Weighted cluster bounds for the Kondo–Heisenberg model on the simple cubic lattice at n = 1

Spin-½ electrons move on an infinite three-dimensional lattice. Each site i also has a localized spin ½, labelled i′. The bond vectors, in the lattice basis, are (1,0,0), (0,1,0), (0,0,1). Each site has six bonds.

  H = Σ_bonds [−t T_ij + J′ S_i′·S_j′] + Σ_sites J_K S_i·S_i′,

with T_ij = Σ_σ (c†_iσ c_jσ + h.c.) and S_i the spin at i. Here t = 1, J′ = 2 and J_K = 0.5. There is n = 1 electron per site, and e is the ground-state energy per site. How well do clusters of 2 to 6 sites bound e from below?

Bounds are rounded outwards (lower ones down, upper ones up), and levels are rounded down unless marked “about”. Gaps and percentages come from the printed numbers.

Single bonds. Sharing each site's terms equally among its bonds writes H as a sum of two-site operators h.
  3 per cell: h = −T_12 + 2 S_1′·S_2′ + (1/12)(S_1·S_1′ + S_2·S_2′). With N = 0 to 4 electrons the lowest levels are −1.5, −25/48 − (1/24)√2257 ≥ −2.5004, −3.5007, −25/48 − (1/24)√2257 ≥ −2.5004 and −1.5.
The minima add, so e ≥ 3 × (−3.5007) = −10.5021.

Upper bounds come from trial states. Uncorrelated sites, filled at random so as to minimize just the on-site terms, have energy −0.375. A Fermi sea among frozen local spins (hardly any net spin) gives e ≤ −3.5120. Separate rods holding 1/2 of the bonds, in matrix-product states of bond dimension 50, give e ≤ −2.4861. A gap is the distance from a lower bound to −3.5120, relative to the energy −0.375 + 3.5120 = 3.1370 gained over the uncorrelated sites.

Anderson's clusters. Averaging a ground state over the lattice's symmetries keeps its energy and gives equivalent terms equal means. So if a cluster operator h has the same total coefficient, for each type of term, as one cell of H, then e = ⟨h⟩, which is at least the lowest level λ of h over all sectors of particle number and Sᶻ. Particle–hole symmetry makes a chemical potential unnecessary. A cluster's means refer to the lowest state of h, or to a mixture if there are several. The table gives the lower bound on e when each total is shared equally, and when the shares are optimized. Sites are named by position, so 100 is the site at (1,0,0).
row | sites | shape | bonds | largest sector | equal weights | optimized | gap | seconds
(a) | 000 001 010 | path | 2 | 56 | −7.3283 | −7.2458 | 119% | <0.1
(b) | 000 001 010 011 | 4-ring | 4 | 346 | −6.0069 | −6.0069 | 80% | <0.1
(c) | 000 001 010 100 | star | 3 | 346 | −6.0750 | −5.9680 | 78% | 0.1
(d) | 000 001 010 011 100 | 4-ring, one dangling site | 5 | 2252 | −6.0342 | −5.5241 | 64% | 2
(e) | 001 010 011 012 021 | star | 4 | 2252 | −5.3720 | −5.2546 | 56% | 0.6
(f) | 000 001 010 011 100 101 | two 4-rings | 7 | 15184 | −5.9672 | −5.5110 | 64% | 37
(g) | 001 010 011 012 021 111 | star | 5 | 15184 | −4.9114 | −4.7884 | 41% | 95
With equal weights (d) and (f) each lose to some smaller cluster. At equal size, optimized (c) beats (b), (e) beats (d) and (g) beats (f) despite having fewer bonds.

Number the sites as listed, from 1. Row (a) has bonds 12 13. Its optimized weights round to
  h = −3(T_12 + T_13)/2 + 0.5 S_1·S_1′ + 6(S_1′·S_2′ + S_1′·S_3′)/2.
With 0, 1, 2, … electrons the lowest levels are about −3.00, −5.15, −7.246, −7.246, −7.246, −5.15, −3.00. The proved minimum gives e ≥ −7.2458.

Row (c) has bonds 12 13 14. Its optimized weights round to
  h = −3(T_12 + T_13 + T_14)/3 + 0.5 S_1·S_1′ + 6(S_1′·S_2′ + S_1′·S_3′ + S_1′·S_4′)/3.
The levels are about −2.50, −4.27, −5.968, −5.968, −5.968, −5.968, −5.968, −4.27, −2.50. The proved minimum gives e ≥ −5.9680.

Row (d) has bonds 12 13 15 24 34. Its optimized weights round to
  h = −1.53(T_12 + T_13)/2 − 0.02 T_15 − 1.45(T_24 + T_34)/2 + 0.56 S_1·S_1′ − 0.02 S_4·S_4′ − 0.04 S_5·S_5′ + 3.94(S_1′·S_2′ + S_1′·S_3′)/2 + 1.95 S_1′·S_5′ + 0.11(S_2′·S_4′ + S_3′·S_4′)/2.
The levels are about −2.50, −4.01, −5.488, −5.524, −5.525, −5.525, −5.525, −5.524, −5.488, −4.01, −2.50. The proved minimum gives e ≥ −5.5253. A separate certificate, not shown, has less rounded coefficients, and its own minimum over all particle numbers gives −5.5241.

Row (e) has bonds 13 23 34 35. In its certificate, h is the sum over rows of the coefficient times the average of the operators.
operators | equal share | mean at equal shares (uncertified) | optimized coefficient, rounded
S_i·S_i′, total 0.5:
  S_1·S_1′, S_2·S_2′, S_4·S_4′, S_5·S_5′ | 4/5 | −0.33 | 0
  S_3·S_3′ | 1/5 | −0.01 | 0.5
The terms that leave no choice add −3(T_13 + T_23 + T_34 + T_35)/4 + 6(S_1′·S_3′ + S_2′·S_3′ + S_3′·S_4′ + S_3′·S_5′)/4.
The levels are about −2.25, −3.79, −5.255, −5.255, −5.255, −5.255, −5.255, −5.255, −5.255, −3.79, −2.25. The proved minimum gives e ≥ −5.2546. Equal weights let ⟨S_3·S_3′⟩ exceed ⟨S_1·S_1′⟩ by 0.32, and the optimum brings both to about −0.02.

Reweighting (e) gains 0.1174, or 6.3% of its gap at equal weights.

The gap 1.7426 of (e) splits among the terms of H by the difference of their uncertified means:
term | coefficient per site | mean in the bound | in the best trial state | part of the gap
T_ij | −3 | 0.9990 | 0.6648 | 1.003
S_i·S_i′ | 0.5 | −0.0185 | −0.0353 | −0.008
S_i′·S_j′ | 6 | −0.3747 | −0.2500 | 0.748

Result: −4.7884 ≤ e ≤ −3.5120, a gap of 41%. The lower bound comes from row (g), by a separate certificate that is not shown.